A relativistic kinetic energy with a quadratic-plus-quartic potential in three dimensions

(a) A particle in three dimensions has H = √(p² + M²) + V with M = 0 and V = r⁴/4 − r² (ħ = c = 1). Enclose its lowest energy E₀ with angular momentum ℓ = 2.
(b) As in (a), with V = 4r⁴ − r².
(c) As in (a), with V = 9r⁴ − r².

Bounds are rounded outwards (lower ones down, upper ones up), and Kato's constant is rounded down. Gaps and percentages come from the rounded numbers as printed.

(a) Writing ψ = r²Yf(r), with Y a spherical harmonic, makes f a radial function in 7 dimensions, on which |p| acts as it does there. As e^(−t|p|) preserves positivity, Barta's |p| ≥ (|p|φ)/φ holds for φ > 0. On the Poisson kernel b(b² + r²)^(−4), and on its integral over b, |p| acts as −∂/∂b.

Kato's inequality has the constant 8/π > 5/2 here, so |p| ≥ (5/2)/r. With U = V + (5/2)/r,
  r(U − 3/5) = r⁵/4 − r³ − 3r/5 + 5/2 = r(r − 8/5)²(r²/4 + 4r/5 + 23/25) + (112/125)(r − 5/3)² + 59r/1875 + 1/90 ≥ 0
so E₀ ≥ 3/5 = 0.6.

φ = (4 + r²)^(−3) gives |p| ≥ 12/(4 + r²). With U = V + 12/(4 + r²),
  (r² + 4)(U − 7/8) = r⁶/4 − 39r²/8 + 17/2 = (r² − 3)²(r²/4 + 3/32) + (45/32)(r² − 7/3)² ≥ 0
so E₀ ≥ 7/8 > 0.87.

φ = (4 + r²)^(−4) gives |p| ≥ (14 − r²/2)/(4 + r²). With U = V + (14 − r²/2)/(4 + r²),
  (r² + 4)(U − 1) = r⁶/4 − 11r²/2 + 10 = (r² − 8/3)²(r²/4 + 119/96) + (3/32)(r² − 32/9)² ≥ 0
so E₀ ≥ 1.

Upper bound. The state f = e^(−a²r²/2) has ⟨H⟩ = 16a/(5√π) + 63/(16a⁴) − 7/(2a²). That is least near a = 1.23, and a = 5/4 gives E₀ ≤ 4/√π + 1008/625 − 56/25 = 4/√π − 392/625 < 1.63.

So 1.00 ≤ E₀ ≤ 1.63, a gap of 25% of the height above M + min V (2.55). Numerically (uncertified) E₀ ≈ 1.548. On the same scale the lower bounds 0.60, 0.87 and 1.00 miss it by 37%, 27% and 21%, and the upper by 3.2%.

(b) Kato's inequality has the constant 8/π > 5/2 here, so |p| ≥ (5/2)/r. With U = V + (5/2)/r,
  r(U − 4) = 4r⁵ − r³ − 4r + 5/2 = r(r − 3/4)²(4r² + 6r + 23/4) + (21/4)(r − 463/672)² + 671/86016 ≥ 0
so E₀ ≥ 4.

φ = (4/9 + r²)^(−3) gives |p| ≥ 4/(4/9 + r²). With U = V + 4/(4/9 + r²),
  (9r² + 4)(U − 14/3) = 36r⁶ + 7r⁴ − 46r² + 52/3 = 36r²(r² − 7/12)² + 49(r² − 233/392)² + 205/9408 ≥ 0
so E₀ ≥ 14/3 > 4.66.

φ = (1 + r²)^(−4) gives |p| ≥ (7 − r²)/(1 + r²). With U = V + (7 − r²)/(1 + r²),
  (r² + 1)(U − 24/5) = 4r⁶ + 3r⁴ − 34r²/5 + 11/5 = 4r²(r² − 1/2)² + 7(r² − 39/70)² + 19/700 ≥ 0
so E₀ ≥ 24/5 = 4.8.

Upper bound. The state f = e^(−a²r²/2) has ⟨H⟩ = 16a/(5√π) + 63/a⁴ − 7/(2a²). That is least near a = 2.58, and a = 5/2 gives E₀ ≤ 8/√π + 1008/625 − 14/25 = 658/625 + 8/√π < 5.57.

So 4.80 ≤ E₀ ≤ 5.57, a gap of 14% of the height above M + min V (5.60). Numerically (uncertified) E₀ ≈ 5.536. On the same scale the lower bounds 4.00, 4.66 and 4.80 miss it by 27%, 16% and 13%, and the upper by 0.61%.

(c) Kato's inequality has the constant 8/π > 5/2 here, so |p| ≥ (5/2)/r. With U = V + (5/2)/r,
  r(U − 124/25) = 9r⁵ − r³ − 124r/25 + 5/2 = (r − 3/5)²(9r³ + 54r²/5 + 218r/25 + 572/125) + 2(r − 163/250)² + 38/15625 ≥ 0
so E₀ ≥ 124/25 = 4.96.

φ = (4/9 + r²)^(−3) gives |p| ≥ 4/(4/9 + r²). With U = V + 4/(4/9 + r²),
  (9r² + 4)(U − 23/4) = 81r⁶ + 27r⁴ − 223r²/4 + 13 = 81r²(r² − 1/3)² + 81(r² − 259/648)² + 311/5184 ≥ 0
so E₀ ≥ 23/4 = 5.75.

φ = (9/16 + r²)^(−4) gives |p| ≥ (21/4 − 4r²/3)/(9/16 + r²). With U = V + (21/4 − 4r²/3)/(9/16 + r²),
  (16r² + 9)(U − 71/12) = 144r⁶ + 65r⁴ − 125r² + 123/4 = 144r²(r² − 5/12)² + 185(r² − 15/37)² + 51/148 ≥ 0
so E₀ ≥ 71/12 > 5.91.

Upper bound. The state f = e^(−a²r²/2) has ⟨H⟩ = 16a/(5√π) + 567/(4a⁴) − 7/(2a²). That is least near a = 3.08, and a = 3 gives E₀ ≤ 48/(5√π) + 7/4 − 7/18 = 49/36 + 48/(5√π) < 6.78.

So 5.91 ≤ E₀ ≤ 6.78, a gap of 13% of the height above M + min V (6.78). Numerically (uncertified) E₀ ≈ 6.750. On the same scale the lower bounds 4.96, 5.75 and 5.91 miss it by 26%, 15% and 12%, and the upper by 0.44%.